Stability against breakup of charges (−1, −2, −2, +3, +2) of masses (10, 10, 2, 1.5, 1)

Five point charges move in continuous three-dimensional space, with H = Σ pᵢ²/2mᵢ + Σᵢ<ⱼ qᵢqⱼ/rᵢⱼ and ħ = 1. Particles 1 to 5 have charges −1, −2, −2, +3, +2 and masses 10, 10, 2, 1.5, 1. E is the bottom of the spectrum, at zero total momentum. Labels such as 14 name groups of particles. Is there a bound state, and by how much?

All bounds are rounded outwards (lower ones down, upper ones up), with T rounded up. Percentages come from the printed numbers and, except the first trial function's, are rounded down.

By the HVZ theorem the continuum starts at the lowest breakup into two fragments. A trial energy proves binding only against lower bounds on those. A fragment with no attraction counts as 0, and a pair with attraction −g/r and ν = 1/mᵢ + 1/mⱼ has −g²/(2ν). Triples are bounded below by a verified local energy (Barta) or by their pairs, and quadruples by a splitting into triples. Upper bounds come from Gaussians or from their own breakups. Rounded outwards:
14: g = 3, ν = 23/30, energy [−5.870, −5.869]
15: g = 2, ν = 1.1, energy [−1.819, −1.818]
24: g = 6, ν = 23/30, energy [−23.479, −23.478]
25: g = 4, ν = 1.1, energy [−7.273, −7.272]
34: g = 6, ν = 7/6, energy [−15.429, −15.428]
35: g = 4, ν = 1.5, energy [−5.334, −5.333]
124: [−25.559, −25.499], at least 8.6% below its pair 24
125: [−7.288, −7.272], not shown to be below its pair 25
134: [−17.181, −17.144], at least 11% below its pair 34
135: [−5.342, −5.333], not shown to be below its pair 35
145: [−5.881, −5.869], not shown to be below its pair 14
234: [−27.264, −27.204], at least 15% below its pair 24
235: [−7.303, −7.272], not shown to be below its pair 25
245: [−23.515, −23.478], not shown to be below its pair 24
345: [−15.457, −15.428], not shown to be below its pair 34
1234: [−27.988, −27.204]
1235: [−7.825, −7.272]
1245: [−26.798, −25.499]
1345: [−18.086, −17.246]
2345: [−31.896, −29.641]

The breakups are:
fragments | their charges | energy
124 + 35 | 0, 0 | [−30.893, −30.832]
2345 + 1 | +1, −1 | [−31.896, −29.641]
234 + 15 | −1, +1 | [−29.083, −29.022]
135 + 24 | −1, +1 | [−28.821, −28.811]
1234 + 5 | −2, +2 | [−27.988, −27.204]
1245 + 3 | +2, −2 | [−26.798, −25.499]
134 + 25 | 0, 0 | [−24.454, −24.416]
245 + 13 | +3, −3 | [−23.515, −23.478]
125 + 34 | −1, +1 | [−22.717, −22.700]
1345 + 2 | +2, −2 | [−18.086, −17.246]
345 + 12 | +3, −3 | [−15.457, −15.428]
235 + 14 | −2, +2 | [−13.173, −13.141]
1235 + 4 | −3, +3 | [−7.825, −7.272]
145 + 23 | +4, −4 | [−5.881, −5.869]
123 + 45 | −5, +5 | 0
The threshold is in [−31.896, −30.832]. If the lowest breakup has oppositely charged fragments, their 1/r tail binds them. So it's enough to get below the breakups whose fragments aren't oppositely charged, which lie at or above −30.893 (124 + 35).

A first trial function is exp(−Σ aᵢⱼrᵢⱼ²), with a₁₄ = 0.57, a₁₅ = 0.012, a₂₄ = 17, a₂₅ = 0.025, a₃₄ = 0.050, a₃₅ = 2.0 and the rest zero. Its kinetic energy is (3/2)Σaν ≈ (3/2)(0.57 × 23/30 + 0.012 × 1.1 + 17 × 23/30 + 0.025 × 1.1 + 0.050 × 7/6 + 2.0 × 1.5) ≈ 24.9. Each ⟨1/r⟩ is √(8/(πΩ)), where Ω is the pair's resistance in a network of conductances aᵢⱼ: Ω₁₂ = 1.781, Ω₁₃ = 12.87, Ω₁₄ = 1.723, Ω₁₅ = 12.94, Ω₂₃ = 11.65, Ω₂₄ = 0.05876, Ω₂₅ = 11.72, Ω₃₄ = 11.62, Ω₃₅ = 0.4948, Ω₄₅ = 11.70. The potential energy is 2 × 1.196 + 2 × 0.4448 − 3 × 1.216 − 2 × 0.4436 + 4 × 0.4675 − 6 × 6.583 − 4 × 0.4661 − 6 × 0.4681 − 4 × 2.269 + 6 × 0.4665 ≈ −49.8. The total, about −24.9, is 22% short of −31.896.

Sums of such Gaussians, with every aᵢⱼ locally optimized as a random search adds terms, under a growing cap on their widths, give in ball arithmetic the upper bounds U. Margins are relative, and rounded down.
Gaussians | U | margin below −31.896 | below −30.832 (no proof) | seconds
1 | −25.9 | −18.8% | −16.0% | 0.09
4 | −29.9 | −6.26% | −3.03% | 0.4
12 | −30.6 | −4.07% | −0.753% | 1.3
35 | −30.820 | −3.38% | −0.0390% | 2.6
100 | −30.832 | −3.34% | 0% | 6.6
300 | −31.229 | −2.10% | 1.28% | 34

U first passes −30.893 with 300 Gaussians, so the system is bound. But U doesn't get below −31.896, so no least binding energy is proved. A separate splitting of H into triples gives E ≥ −37.94, so the binding energy is at most 7.11.

In the last trial state (⟨1/r⟩ is rounded so as to raise the energy, and ⟨r⟩ is uncertified):
pairs | qᵢqⱼ | ⟨1/r⟩ | ⟨r⟩ | ⟨r⟩ of the pair alone
12 | +2 | 2.6172 | 0.505 | –
13 | +2 | 1.6653 | 0.768 | –
14 | −3 | 2.7933 | 0.517 | 0.383
15 | −2 | 1.8283 | 0.779 | 0.825
23 | +4 | 2.3456 | 0.607 | –
24 | −6 | 7.4560 | 0.205 | 0.192
25 | −4 | 1.9299 | 0.742 | 0.413
34 | −6 | 2.7469 | 0.599 | 0.292
35 | −4 | 2.4560 | 0.603 | 0.563
45 | +6 | 1.7322 | 0.769 | –
Its potential energy is thus V ≤ −62.456, and its kinetic energy is found to be T ≤ 5.1272/m₁ + 31.499/m₂ + 6.2969/m₃ + 30.869/m₄ + 3.8398/m₅. For other masses the same state, best dilated, gives E ≤ −V²/(4T). That proves binding if it's below each breakup whose fragments don't have opposite charges, since a 1/r tail binds any that do. For a fragment of three or more, lighter particles keep the lower bound, and ones f times as heavy at worst multiply it by f. For example:
change | T | E ≤ | those breakups ≥ | verdict
m₁ × 0.8 | 31.359 | −31.09 | −30.90 (124 + 35) | bound
m₁ × 1.25 | 31.128 | −31.32 | −37.29 (124 + 35) | undecided
m₂ × 0.8 | 32.018 | −30.45 | −30.90 (124 + 35) | undecided
m₂ × 1.25 | 30.601 | −31.86 | −37.29 (124 + 35) | undecided
m₃ × 0.8 | 32.018 | −30.45 | −30.49 (124 + 35) | undecided
m₃ × 1.25 | 30.601 | −31.86 | −31.28 (124 + 35) | bound
m₄ × 0.8 | 36.376 | −26.80 | −30.90 (124 + 35) | undecided
m₄ × 1.25 | 27.115 | −35.96 | −37.29 (124 + 35) | undecided
m₅ × 0.8 | 32.191 | −30.29 | −30.14 (124 + 35) | bound
m₅ × 1.25 | 30.463 | −32.01 | −31.72 (124 + 35) | bound